Cutting a 12-site piece of the triangular lattice into fragments: lower bounds in the Hubbard model

The sites, with one orbital each, lie on a triangular grid:

   1   2   3   4
 5       6       7   8
           9  10  11
                12

The 16 nearest-neighbour bonds are 1–2–3–4, 7–8, 9–10–11–12, 1–5, 2–6, 3–6, 4–7, 6–9, 7–10, 7–11, 8–11 and 10–12. The Hamiltonian is H = −t Σ hᵢⱼ + U Σ nᵢ↑nᵢ↓, where hᵢⱼ = Σσ (c†ᵢσ cⱼσ + h.c.) hops along a bond. Here t = 1 and U = 4, so energies are in units of t.

We bound E₀, the lowest energy of this finite lattice model with 14 electrons, using interacting pieces of at most five sites.

Bounds are rounded outwards (lower ones down, upper ones up). Gaps and percentages come from the printed numbers.

From above, the best determinant found, which breaks spin symmetry with |n↑ − n↓| up to 0.85, gives −0.419 and a Lanczos vector of spin 0 over 627,264 determinants gives E₀ ≤ −1.964, with a hopping energy of −13.3. For a lower bound, put xᵢ = nᵢ − 1 and qᵢ = xᵢ²/2. Since Σxᵢ = 2, the on-site terms equal 4Σqᵢ + 4, and any multiple μ(Σxᵢ − 2) can be subtracted. If H is cut into pieces, E₀ is at least the sum of their lowest eigenvalues, each taken over all electron numbers N and spins S (Anderson's bound).

Start with the bonds. Each term is shared equally among those of the 16 pieces that contain it. Here μ = 3, which leaves a constant of 10. Like pieces share a row.

piece | how many | N, S | energy ≥
−h₁₂ + 2q₁ + (4/3)q₂ − (3/2)x₁ − x₂ | 3 | 3, 1/2 | −1.421
−h₁₅ + 2q₁ + 4q₅ − (3/2)x₁ − 3x₅ | 1 | 3, 1/2 | −1.781
−h₂₃ + (4/3)(q₂ + q₃) − (x₂ + x₃) | 3 | 2, 0 | −1.442
−h₄₇ + 2q₄ + q₇ − (3/2)x₄ − (3/4)x₇ | 6 | 2, 0 | −1.450
−h₇,₁₀ + q₇ + q₁₀ − (3/4)(x₇ + x₁₀) | 3 | 2, 0 | −1.562

So E₀ ≥ 10 − 3×1.421 − 1.781 − 3×1.442 − 6×1.450 − 3×1.562 = −13.756. The pieces' ground states disagree: ⟨q₄⟩ is 0.179 in {4, 7} but 0.271 in {3, 4} (the symmetry-averaged trial state has 0.147). Moving a little of a term to the piece where it contributes the higher energy raises the sum.

The next table tunes the shares, then adds a free-electron piece that spans the whole graph (its minimum is −Σ|one-electron levels|), and then lets overlapping pieces trade terms Sᵢ·Sⱼ, xᵢxⱼ and longer hops that cancel in the sum. Each entry has its own tuned μ. A piece that lies inside a larger one is dropped.

pieces | how many | sites in each | equal | tuned | free piece | trades | gap/hopping energy | seconds
bonds | 16 | 2 | −13.71 | −13.42 | −5.94 | −5.94 | 30% | 0.8
stars (a site and its neighbours) | 9 | 3–5 | −4.55 | −3.51 | −3.49 | −3.16 | 9.0% | 2.9
connected triples | 24 | 3 | −7.56 | −4.28 | −4.08 | −3.87 | 14% | 1.8
connected sets of four | 34 | 4 | −6.25 | −3.61 | −3.60 | −3.12 | 8.7% | 7.1

For the connected sets of four, the three steps remove 62%, 0.2% and 11% of the equal shares' gap.

Here is a whole certificate on the stars, with the shares from the column “tuned” rounded. Here μ = 1.2, which leaves a constant of 6.4. Copies are images under the symmetry (3↔6, 4↔9, 7↔10, 8↔12). A piece's slack is its mean in the symmetry-averaged trial state less its bound.

piece | copies | N, S | energy ≥ | slack
−0.15h₁₂ − 0.3(h₂₃ + h₂₆) − 0.2h₃₆ + 0.2q₁ + 1.1q₂ + 0.45(q₃ + q₆) − 0.3x₂ − 0.2(x₃ + x₆) | 1 | 5, 1/2 | −0.587 | 0.145
−0.85h₁₂ − h₁₅ + 3.8q₁ + 1.5q₂ + 4q₅ − 1.2(x₁ + x₅) − 0.4x₂ | 1 | 4, 0 | −1.293 | 0.089
−0.4(h₂₃ + h₃₆) − 0.3h₂₆ − 0.2h₃₄ + 0.7q₂ + 1.45q₃ + 0.2q₄ + 0.6q₆ − 0.25(x₂ + x₆) − 0.4x₃ + 0.05x₄ | 2 | 4, 0 | −0.807 | 0.159
−0.8h₃₄ − 0.7h₄₇ + 1.5q₃ + 3.55q₄ + 1.1q₇ − 0.35x₃ − 1.15x₄ − 0.3x₇ | 2 | 4, 0 | −1.158 | 0.288
−0.3h₄₇ − 0.65h₇₈ − 0.35h₇,₁₀ − 0.4h₇,₁₁ − 0.5h₈,₁₁ − 0.2h₁₀,₁₁ + 0.25q₄ + 1.95q₇ + 2.2q₈ + 0.4q₁₀ + q₁₁ − 0.1x₄ − 0.8x₇ − 0.7x₈ + 0.05x₁₀ − 0.35x₁₁ | 2 | 5, 1/2 | −1.353 | 0.198
−0.35(h₇₈ + h₁₀,₁₂) − 0.3h₇,₁₀ − 0.4(h₇,₁₁ + h₁₀,₁₁) − 0.5(h₈,₁₁ + h₁₁,₁₂) + 0.55(q₇ + q₁₀) + 1.8(q₈ + q₁₂) + 2q₁₁ − 0.15(x₇ + x₁₀) − 0.5(x₈ + x₁₁ + x₁₂) | 1 | 6, 0 | −1.480 | 0.106

So E₀ ≥ 6.4 − 0.587 − 1.293 − 2×0.807 − 2×1.158 − 2×1.353 − 1.480 = −3.596. The slacks of all copies add up to 1.630, which is this certificate's gap up to rounding, and 35% of that lies in the piece on {3, 4, 7} and its image. The best entry in the table of all the cuts gives −3.12 ≤ E₀ ≤ −1.964.